Cutting 9,9′-bifluorenylidene into fragments: lower bounds in the Hubbard model

The molecule is C₂₆H₁₆, with the SMILES c1ccc2c(c1)C(=C1c3ccccc3-c3ccccc31)c1ccccc1-2. Its 26 carbons, numbered in that order, have one π orbital each, and the 31 bonds are 1–2–3–4–5–6, 7–8–…–20, 21–22–23–24–25–26, 1–6, 4–26, 5–7, 7–21, 8–20, 9–14, 15–20 and 21–26. The Hamiltonian is H = −t Σ hᵢⱼ + U Σ nᵢ↑nᵢ↓, where hᵢⱼ = Σσ (c†ᵢσ cⱼσ + h.c.) hops along a bond. Here t = 1 and U = 6, so energies are in units of t.

We bound E₀, the lowest energy of this finite lattice model with 26 π electrons, using interacting pieces of at most six atoms.

Bounds are rounded outwards (lower ones down, upper ones up, after a tiny safety margin that can shift even round values). Gaps and percentages come from the printed numbers.

From above, the best determinant found, which breaks spin symmetry with |n↑ − n↓| up to 0.89, gives −9.402 and a matrix-product state of bond dimension 300 gives E₀ ≤ −12.477, with a hopping energy of −23.2. For a lower bound, put xᵢ = nᵢ − 1 and qᵢ = xᵢ²/2. Since Σxᵢ = 0, the on-site terms equal 6Σqᵢ, and any multiple μΣxᵢ can be subtracted. If H is cut into pieces, E₀ is at least the sum of their lowest eigenvalues, each taken over all electron numbers N and spins S (Anderson's bound).

Start with the bonds. Each term is shared equally among those of the 31 pieces that contain it. Here μ = 0. Like pieces share a row.

piece | how many | N, S | energy ≥
−h₁₂ + 3(q₁ + q₂) | 12 | 2, 0 | −1.0001
−h₃₄ + 3q₃ + 2q₄ | 8 | 2, 0 | −1.1085
−h₄₅ + 2(q₄ + q₅) | 11 | 2, 0 | −1.2361

So E₀ ≥ −12×1.0001 − 8×1.1085 − 11×1.2361 = −34.4663. The pieces' ground states disagree: ⟨q₄⟩ is 0.117 in {3, 4} but 0.138 in {4, 26} (the symmetry-averaged trial state has 0.077). Moving a little of a term to the piece where it contributes the higher energy raises the sum.

The next table tunes the shares, then adds a free-electron piece that spans the whole graph (its minimum is −Σ|one-electron levels|), and then lets overlapping pieces trade terms Sᵢ·Sⱼ, xᵢxⱼ and longer hops that cancel in the sum. Each entry has its own tuned μ. A linking piece is a bond that those rings miss, with its neighbours if that makes at most six.

pieces | how many | atoms in each | equal | tuned | free piece | trades | gap/hopping energy | seconds
bonds | 31 | 2 | −34.47 | −34.25 | −27.75 | −27.75 | 66% | 1.6
stars (an atom and its neighbours) | 26 | 3–4 | −19.60 | −16.18 | −16.18 | −16.12 | 16% | 2.5
connected triples | 46 | 3 | −21.81 | −19.15 | −19.12 | −18.98 | 28% | 4.4
pentagons and hexagons with linking pieces | 7 | 5–6 | −16.32 | −15.89 | −15.89 | −15.76 | 14% | 8.4
connected sets of four | 82 | 4 | −21.41 | −15.57 | −15.57 | −15.09 | 11% | 28
bonds with all their neighbours | 31 | 4–6 | −18.84 | −14.96 | −14.96 | −14.28 | 7.8% | 47

For the bonds with all their neighbours, the three steps remove 61%, 0% and 11% of the equal shares' gap. The connected sets of four end above the pentagons and hexagons with linking pieces, although the latter have up to six atoms.

Here is a whole certificate on the bonds with all their neighbours, with the shares from the column “tuned” rounded. Here μ = 0. Copies are images under the symmetries of H. A piece's slack is its mean in the symmetry-averaged trial state less its bound.

piece | copies | N, S | energy ≥ | slack
−0.35h₁₂ − 0.6h₂₃ − 0.2h₃₄ + 0.55q₁ + 3.65q₂ + 2.95q₃ − 0.15q₄ | 4 | 3, 1/2 or 5, 1/2 | −0.580 | 0.086
−0.25h₁₂ − 0.15(h₁₆ + h₂₃) + 1.55q₁ + 1.5q₂ + 0.05q₃ + 0.15q₆ | 4 | 4, 0 | −0.279 | 0.036
−0.4h₁₂ − 0.65h₁₆ − 0.25h₅₆ + 3.65q₁ + 0.55q₂ − 0.15q₅ + 3q₆ | 4 | 4, 0 | −0.699 | 0.085
−0.2(h₁₆ + h₄₅ + h₅₇) − 0.4h₅₆ + 0.25q₁ + 0.1(q₄ + q₇) + 2.3q₅ + 2.4q₆ | 4 | 5, 1/2 | −0.453 | 0.079
−0.25h₂₃ − 0.5h₃₄ − 0.2(h₄₅ + h₄,₂₆) + 0.3q₂ + 2.65(q₃ + q₄) + 0.1(q₅ + q₂₆) | 4 | 5, 1/2 | −0.537 | 0.089
−0.15(h₃₄ + h₅₆) − 0.3h₄₅ − 0.1(h₄,₂₆ + h₅₇) + 0.15(q₃ + q₆) + 1.45(q₄ + q₅) + 0.05q₂₆ | 4 | 6, 0 | −0.389 | 0.069
−0.15(h₃₄ + h₄₅ + h₂₁,₂₆ + h₂₅,₂₆) − 0.4h₄,₂₆ + 0.2(q₃ + q₂₅) + 1.75(q₄ + q₂₆) + 0.05(q₅ + q₂₁) | 2 | 6, 0 | −0.496 | 0.139
−0.15(h₄₅ + h₇₈ + h₇,₂₁) − 0.2h₅₆ − 0.4h₅₇ + 0.05(q₄ + q₈ + q₂₁) + 2.1q₅ + 0.3q₆ + 1.9q₇ | 4 | 6, 0 | −0.488 | 0.131
−0.15(h₅₇ + h₇,₂₁ + h₈₉ + h₈,₂₀) − 0.4h₇₈ + 0.1(q₅ + q₉ + q₂₀ + q₂₁) + 1.9(q₇ + q₈) | 1 | 6, 0 | −0.470 | 0.107

So E₀ ≥ −4×0.580 − 4×0.279 − 4×0.699 − 4×0.453 − 4×0.537 − 4×0.389 − 2×0.496 − 4×0.488 − 0.470 = −15.162. The slacks of all copies add up to 2.685, which is this certificate's gap, and 20% of that lies in the piece on {4, 5, 6, 7, 8, 21} and its images. The best entry in the table of all the cuts gives −14.28 ≤ E₀ ≤ −12.477.